Casimir inequalities for a spin-(½, 1, ½, ½) Heisenberg strip with four sites, one triangle and one hexagon per cell

Each cell n ∈ ℤ has spins aₙ, bₙ, cₙ and dₙ of lengths ½, 1, ½ and ½ (ħ = 1), and

H = Σₙ [4 (aₙ·bₙ + aₙ·cₙ + aₙ·aₙ₊₁ + dₙ·dₙ₊₁) + 3 (bₙ·cₙ + cₙ·dₙ)].

Bound the ground-state energy per cell, e, in exact rationals by adding angular momenta.

Bounds and percentage ranges are rounded outwards (lower ends down, upper ends up), but a fraction's decimal after ≈ is rounded to the nearest. The gap and percentages come from the printed bounds.

Averaged over n, let x = ⟨aₙ·bₙ⟩, y = ⟨aₙ·cₙ⟩, z = ⟨aₙ·aₙ₊₁⟩, u = ⟨bₙ·cₙ⟩, v = ⟨cₙ·dₙ⟩ and w = ⟨dₙ·dₙ₊₁⟩, so that e = 4x + 4y + 4z + 3u + 3v + 4w. A block here is two groups of spins, with one coupling inside each and one between them. The pairs in a group of total length A add up to [A(A + 1) − Σs(s + 1)]/2, and groups of lengths A ≥ B have a scalar product in [−B(A + 1), AB]. A block's lowest level is a linear inequality on the means, and a linear program combines these.

Single bonds give x ≥ −1, y ≥ −3/4, z ≥ −3/4, u ≥ −1, v ≥ −3/4 and w ≥ −3/4, so e ≥ −4 − 3 − 3 − 3 − 9/4 − 3 = −73/4 = −18.25.

Blocks of three spins:
- With a₁ + c₁ of length 0 or 1, b₁·(a₁ + c₁) + 2 a₁·c₁ is at least 0 − 3/2 = −3/2 or −2 + 1/2 = −3/2, so x + 2y + u ≥ −3/2 (the last optimum had −7/2).
- a₁·(b₁ + a₂) ≥ −½×(3/2 + 1), so x + z ≥ −5/4 (was −7/4).
- a₂·(a₁ + a₃) ≥ −½×(1 + 1), so z ≥ −1/2 (was −3/4).
- c₁·(b₁ + d₁) ≥ −½×(3/2 + 1), so u + v ≥ −5/4 (was −7/4).
- d₂·(d₁ + c₂) ≥ −½×(1 + 1), so v + w ≥ −1 (was −3/2).
- d₂·(d₁ + d₃) ≥ −½×(1 + 1), so w ≥ −1/2 (was −3/4).
Then e = 2(x + 2y + u) + 2(x + z) + 2z + (u + v) + 2(v + w) + 2w ≥ −3 − 5/2 − 1 − 5/4 − 2 − 1 = −43/4 = −10.75. An optimal point is x = −3/4, y = 0, z = −1/2, u = −3/4, v = −1/2, w = −1/2.

Blocks of four spins:
- a₂·(a₁ + b₂ + a₃) ≥ −½×(2 + 1), so x + 2z ≥ −3/2 (was −7/4).
- d₂·(d₁ + c₂ + d₃) ≥ −½×(3/2 + 1), so v + 2w ≥ −5/4 (was −3/2).
Then e = 2(x + 2y + u) + 2(x + 2z) + (u + v) + 2(v + 2w) ≥ −3 − 3 − 5/4 − 5/2 = −39/4 = −9.75. An optimal point is x = −1, y = 1/4, z = −1/4, u = −1, v = −1/4, w = −1/2. Such blocks of five or six gain nothing in x, y, z, u, v and w alone.

All two-group blocks of up to six among nine consecutive spins (ordered a₁, b₁, c₁, d₁, a₂, …), with 26 unknowns, stay at −39/4.

From above, take products of blocks in which two groups at full length are coupled to their least total spin. The projection theorem gives the moments, and a bond between blocks has their product. Periods of 1 and 2 cells were searched.
- Single spins, repeated every two cells: point a₁, c₁, b₂, d₂ up and b₁, d₁, a₂, c₂ down. Then x = −1/2, y = 1/4, z = −1/4, u = −1/2, v = −1/4 and w = −1/4, so e ≤ −21/4 = −5.25.
- Pairs, repeated every two cells: couple b₁ with a₁ to total spin ½, pointing up, so that ⟨a₁·b₁⟩ = −1, ⟨bᶻ₁⟩ = 2/3 and ⟨aᶻ₁⟩ = −1/6; likewise b₂ with a₂, pointing down; point d₁, c₂ up and c₁, d₂ down. Then x = −1, y = 1/12, z = −1/36, u = −1/3, v = −1/4 and w = −1/4, so e ≤ −235/36 ≈ −6.5278.
- Up to five spins, repeated every two cells: couple a₁ + c₁ (spin 1) with b₁ to a singlet, so that, for example, ⟨a₁·b₁⟩ = −1; likewise a₂ + c₂ with b₂; couple d₁ with d₂ to a singlet, so that ⟨d₁·d₂⟩ = −3/4. Then x = −1, y = 1/4, z = 0, u = −1, v = 0 and w = (−3/4 + 0)/2 = −3/8, so e ≤ −15/2 = −7.5.

Numerically, locally translation-invariant density matrices on 10 spins certify e ≥ −8.907 (1 s for the best cluster tried), and a matrix-product state of bond dimension 32 certifies e ≤ −8.575 (2 s). The gap between the rational bounds −39/4 and −15/2 is 2.25, about 26% of |e| ≈ 8.575. By the numerical bounds, the rational lower bound's own error is 37 to 53% of that gap.

The matrix-product state has x = −0.8541, y = 0.1978, z = −0.2298, u = −0.8895, v = −0.2704 and w = −0.3879 (uncertified). Its excess over −39/4, which includes its own error, is the sum of each inequality's slack times its multiplier:

inequality | slack | multiplier | product
x + 2y + u ≥ −3/2 | 0.1520 | 2 | 0.3040
x + 2z ≥ −3/2 | 0.1863 | 2 | 0.3726
u + v ≥ −5/4 | 0.0901 | 1 | 0.0901
v + 2w ≥ −5/4 | 0.2038 | 2 | 0.4076

These products, from the rounded means, add up to 1.1743.

With coupling J on the x, y, z and w bonds, e = Jx + Jy + Jz + 3u + 3v + Jw. Other blocks then matter too:
- With b₁ + c₁ of length ½ or 3/2, 3 a₁·(b₁ + c₁) + b₁·c₁ is at least −9/4 − 1 = −13/4 or −15/4 + 1/2 = −13/4, so 3x + 3y + u ≥ −13/4.
- a₂·(a₁ + b₂ + c₂ + a₃) ≥ −½×(5/2 + 1), so x + y + 2z ≥ −7/4.

J | optimal x, y, z, u, v, w | e ≥
0 to 6 | −1, 1/4, −1/4, −1, −1/4, −1/2 | −15/4 − (3/2)J
6 to 12 | −3/4, −1/4, −3/8, −1/4, −1/4, −1/2 | −3/2 − (15/8)J